A bulk donor with Weyl spin–orbit coupling, in a Zeeman field

In effective atomic units, H = ½p² + 0.6σ·p − 0.2σ_z − 1/r, with Pauli matrices σ. Enclose E, the lowest level with J_z = L_z + σ_z/2 = −3/2, in the 3D continuum.

Bounds are rounded outwards (lower ones down, upper ones up). Gaps and percentages come from the printed numbers.

Without the attraction, H₀ has the lowest band ½p² − √((0.6p_x)² + (0.6p_y)² + (0.6p_z − 0.2)²). At its minimum the spin lies along the field, and the energy is E₀ = −0.6²/2 − 0.2 = −0.38.

Absorbing the coupling into a matrix gauge field costs at most (0.36 + 0.36 + 0.36)/2, so the diamagnetic inequality gives E ≥ −0.5 − 0.54 − 0.2 = −1.24. Giving 0.225p² to the attraction puts its lowest level in this sector, n = 2, at −0.125/0.45. Then the band of H₀ − 0.225p² starts at −0.6²/1.1 − 0.2 = −29/55. Together, E ≥ −0.8051. From above, the trial function r e^(−λr) with nℓ, m, spin = 2p, −1, ↓ has ⟨H⟩ = 0.5λ² − 0.5λ + 0.2, and λ = 0.5 gives E ≤ 0.075.

To prove E ≥ ε, show that H − ε has no negative eigenvalue. For a share t of the kinetic energy, write H − ε = [t(p² + λ²)/2 − 1/r] + W. The bracket is diagonal in the Sturmians, which are Coulomb functions with the common exponent λ and ⟨1/r⟩ = 1, here times i^ℓ. Its entries are tλn − 1, with n = radial nodes + ℓ + 1, so only the first few are negative. If W ≥ 0, then W ≥ WP(PWP)⁻¹PW for any projector P (Aronszajn), and with P on a few Sturmians that leaves a finite matrix. For one function φ, with w = ⟨s, Wφ⟩ on each Sturmian s, the determinant changes sign, so that one negative eigenvalue is lifted, if ⟨φ, Wφ⟩ + Σw²/(tλn − 1) < 0. Sturmians left out of a table have w = 0.

Take t = 0.38, λ = 1 and ε = −0.69. Then the band of H₀ − 0.19p² starts at −0.6²/1.24 − 0.2 = −76/155. That is at least ε + tλ²/2 = −0.5, so W ≥ 0. For the single Sturmian φ with nℓ, m, spin = 2p, −1, ↓,
  Wφ = [1.24/r + 0.19 + 0.6σ·p − 0.2σ_z]φ.
The table has each operator's element between s and φ at λ = 1. By scaling, w is their sum with the weights 0.19, 0.6 and −0.2, plus 1.24 for s = φ.
s (nℓ, m, spin) | overlap | σ·p | σ_z | w | tλn − 1 | w²/(tλn − 1)
2p, −1, ↓ | 2 | 0 | −2 | 2.020 | −0.24 | −17.00
3p, −1, ↓ | −1 | 0 | 1 | −0.3900 | 0.14 | 1.086
3d, −1, ↓ | 0 | −1 | 0 | −0.6000 | 0.14 | 2.571
3d, −2, ↑ | 0 | 2 | 0 | 1.200 | 0.14 | 10.29
The last column and ⟨φ, Wφ⟩ = 2.020 add up to −1.0 < 0. That lifts the bracket's only negative entry, so E ≥ −0.69.

Now P takes all Sturmians with n ≤ N. The upper bound is Rayleigh–Ritz's in the same shells, with its own λ, and both are checked in interval arithmetic.
N | functions | λ | t | lower | upper | gap/binding | seconds, given λ
2 | 1 | 0.95 | 0.4 | −0.69 | 0.08 | 5.5 | 0.009
3 | 4 | 0.95 | 0.31 | −0.606 | −0.458 | 1.1 | 0.009
4 | 9 | 0.95 | 0.26 | −0.561 | −0.501 | 0.43 | 0.01
6 | 25 | 0.8 | 0.255 | −0.5233 | −0.5182 | 0.037 | 0.01
8 | 49 | 0.8 | 0.249 | −0.51979 | −0.519534 | 0.0018 | 0.02
11 | 100 | 0.8 | 0.249 | −0.5196252 | −0.5196223 | 2.1e-5 | 0.03
15 | 196 | 0.8 | 0.24 | −0.5196235626 | −0.5196235555 | 5.1e-8 | 0.04
The binding energy obeys 0.1396235555 ≤ E₀ − E ≤ 0.1396235626, and relative gaps use its lower end. The earlier lower bounds fall short of the best upper one by 516% (diamagnetic inequality), 204% (shared kinetic energy) and 122% (one-function projection).

Perturbation theory from −1/8 adds 0.2 at first order, and −0.9 (ℓ = 2) at second order. Its total, −0.825, is below the best lower bound by 219% of the binding energy.

Keeping only the lowest angular momenta, at N = 11 and the same λ, with t searched afresh:
max ℓ | its weight in ψ at N = 15 (uncertified) | lower | upper
1 | 0.1749 | −0.70 | 0.08
2 | 0.4923 | −0.597 | −0.470
3 | 0.2490 | −0.554 | −0.508
4 | 0.0681 | −0.5272 | −0.5173
5 | 0.0133 | −0.52056 | −0.51920

The best Ritz function's moments (uncertified), with the first trial's in brackets, are ⟨1/r⟩ ≈ 0.291 (0.250), ⟨r⟩ ≈ 4.17 (5.00), ⟨σ·p⟩ ≈ −0.836 (0) and ⟨σ_z⟩ ≈ 0.617 (−1.00).

Other levels, bounded the same way:
sector | level | lower | upper | level − E ≥ | ≤
J_z = 1/2 | 1 | −1.03564 | −1.03562 | −0.51602 | −0.51599
J_z = −1/2 | 1 | −0.80911 | −0.80910 | −0.28949 | −0.28947
J_z = 3/2 | 1 | −0.60161 | −0.60160 | −0.08199 | −0.08197

Varying the Zeeman field:
Zeeman field | E₀ | binding at least | at most
0 | −0.18 | 0.30447 | 0.30448
0.1 | −0.28 | 0.19732 | 0.19733
0.2 | −0.38 | 0.13962 | 0.13963
0.4 | −0.58 | 0.09830 | 0.09831
0.8 | −0.98 | 0.07690 | 0.07691